Zero-energy scattering off a soft barrier

(a) In three dimensions H = −∇² + V (ħ²/2m = 1), with V = 6 − 6r for r < 1 and V = 0 beyond. The regular zero-energy solution with ℓ = 0 has the radial part 1 − a/r outside. Enclose a.
(b) As in (a), with V = 6 − 6r² in place of 6 − 6r.
(c) As in (a), with V = 6 − 6r³ in place of 6 − 6r.

Bounds are rounded outwards (lower ones down, upper ones up). Gaps and percentages come from the rounded numbers as printed.

(a) Write that part as f. Then f + Kf = 1, where K takes each rⁿ in Vf to (n + 3 − rⁿ⁺²)/((n + 2)(n + 3)). K is positive for the product (f, g) = ∫Vfg r²dr, and a = (1, (1 + K)⁻¹1). The Born terms are mₖ = (1, Kᵏ1).

m₀ = (1, 1) = 2 − 3/2 = 1/2. As K ≥ 0, a ≤ 1/2 = 0.5.

K1 = 1 − r² + r³/2, so m₁ = (1, K1) = 2 − 3/2 − 6/5 + 3/2 − 3/7 = 13/35. Schwinger's a ≥ 2(1, g) − (g, (1 + K)g) with constant g gives a ≥ m₀²/(m₀ + m₁) = (1/2)²/(61/70) = 35/122 > 0.2868852.

m₂ = (K1, K1) = 2 − 3/2 − 12/5 + 3 − 3/2 + 5/6 − 3/20 = 17/60. The same step on m₀ − a = (1, K(1 + K)⁻¹1) gives a ≤ m₀ − m₁²/(m₁ + m₂) = 1/2 − (13/35)²/(55/84) = 5569/19250 < 0.2892988.

K²1 = 4/5 − r² + r³/2 + 3r⁴/10 − 3r⁵/10 + r⁶/14, so m₃ = (K1, K²1) = 8/5 − 6/5 − 54/25 + 27/10 + 12/35 − 39/20 + 37/42 + 9/35 − 141/385 + 9/70 − 3/182 = 9301/42900. With g spanned by 1 and K1, the matrix of 1 + K is M = [[61/70, 55/84], [55/84, 1788/3575]], and b = (m₀, m₁) gives a ≥ b·M⁻¹b = 35/122 + (−109/25620)²/(898397/109909800) > 0.2890996.

So 0.2890996 ≤ a ≤ 0.2892988, a gap of 0.069% of a itself. Numerically (uncertified) a ≈ 0.28910194. On the same scale the lower bounds 0.2868852 and 0.2890996 miss it by 0.77% and 0.00081%, and the upper bounds 0.5000000 and 0.2892988 by 73% and 0.068%. The partial sums of the Born series Σ(−1)ᵏmₖ are 0.500, 0.129, 0.412 and 0.195.

(b) m₀ = (1, 1) = 2 − 6/5 = 4/5. As K ≥ 0, a ≤ 4/5 = 0.8.

K1 = 3/2 − r² + 3r⁴/10, so m₁ = (1, K1) = 3 − 3 + 39/35 − 1/5 = 32/35. Schwinger's a ≥ 2(1, g) − (g, (1 + K)g) with constant g gives a ≥ m₀²/(m₀ + m₁) = (4/5)²/(12/7) = 28/75 > 0.37333.

m₂ = (K1, K1) = 9/2 − 63/10 + 21/5 − 5/3 + 207/550 − 27/650 = 11456/10725. The same step on m₀ − a = (1, K(1 + K)⁻¹1) gives a ≤ m₀ − m₁²/(m₁ + m₂) = 4/5 − (32/35)²/(148832/75075) < 0.37834.

So 0.37333 ≤ a ≤ 0.37834, a gap of 1.3% of a itself. Numerically (uncertified) a ≈ 0.377783. On the same scale the lower bound misses it by 1.2%, and the upper bounds 0.80000 and 0.37834 by 112% and 0.15%. The partial sums of the Born series Σ(−1)ᵏmₖ are 0.800, −0.114 and 0.954, and it diverges, since its terms have begun to grow.

(c) m₀ = (1, 1) = 2 − 1 = 1. As K ≥ 0, a ≤ 1.

K1 = 9/5 − r² + r⁵/5, so m₁ = (1, K1) = 18/5 − 6/5 − 9/5 + 9/10 − 6/55 = 153/110. Schwinger's a ≥ 2(1, g) − (g, (1 + K)g) with constant g gives a ≥ m₀²/(m₀ + m₁) = 1²/(263/110) = 110/263 > 0.41825.

m₂ = (K1, K1) = 162/25 − 108/25 − 81/25 + 6/7 + 81/25 − 21/25 − 108/275 + 66/325 − 3/200 = 394893/200200. The same step on m₀ − a = (1, K(1 + K)⁻¹1) gives a ≤ m₀ − m₁²/(m₁ + m₂) = 1 − (153/110)²/(673353/200200) = 2285/5379 < 0.42481.

So 0.41825 ≤ a ≤ 0.42481, a gap of 1.5% of a itself. Numerically (uncertified) a ≈ 0.423973. On the same scale the lower bound misses it by 1.3%, and the upper bounds 1.00000 and 0.42481 by 136% and 0.20%. The partial sums of the Born series Σ(−1)ᵏmₖ are 1.00, −0.391 and 1.58, and it diverges, since its terms have begun to grow.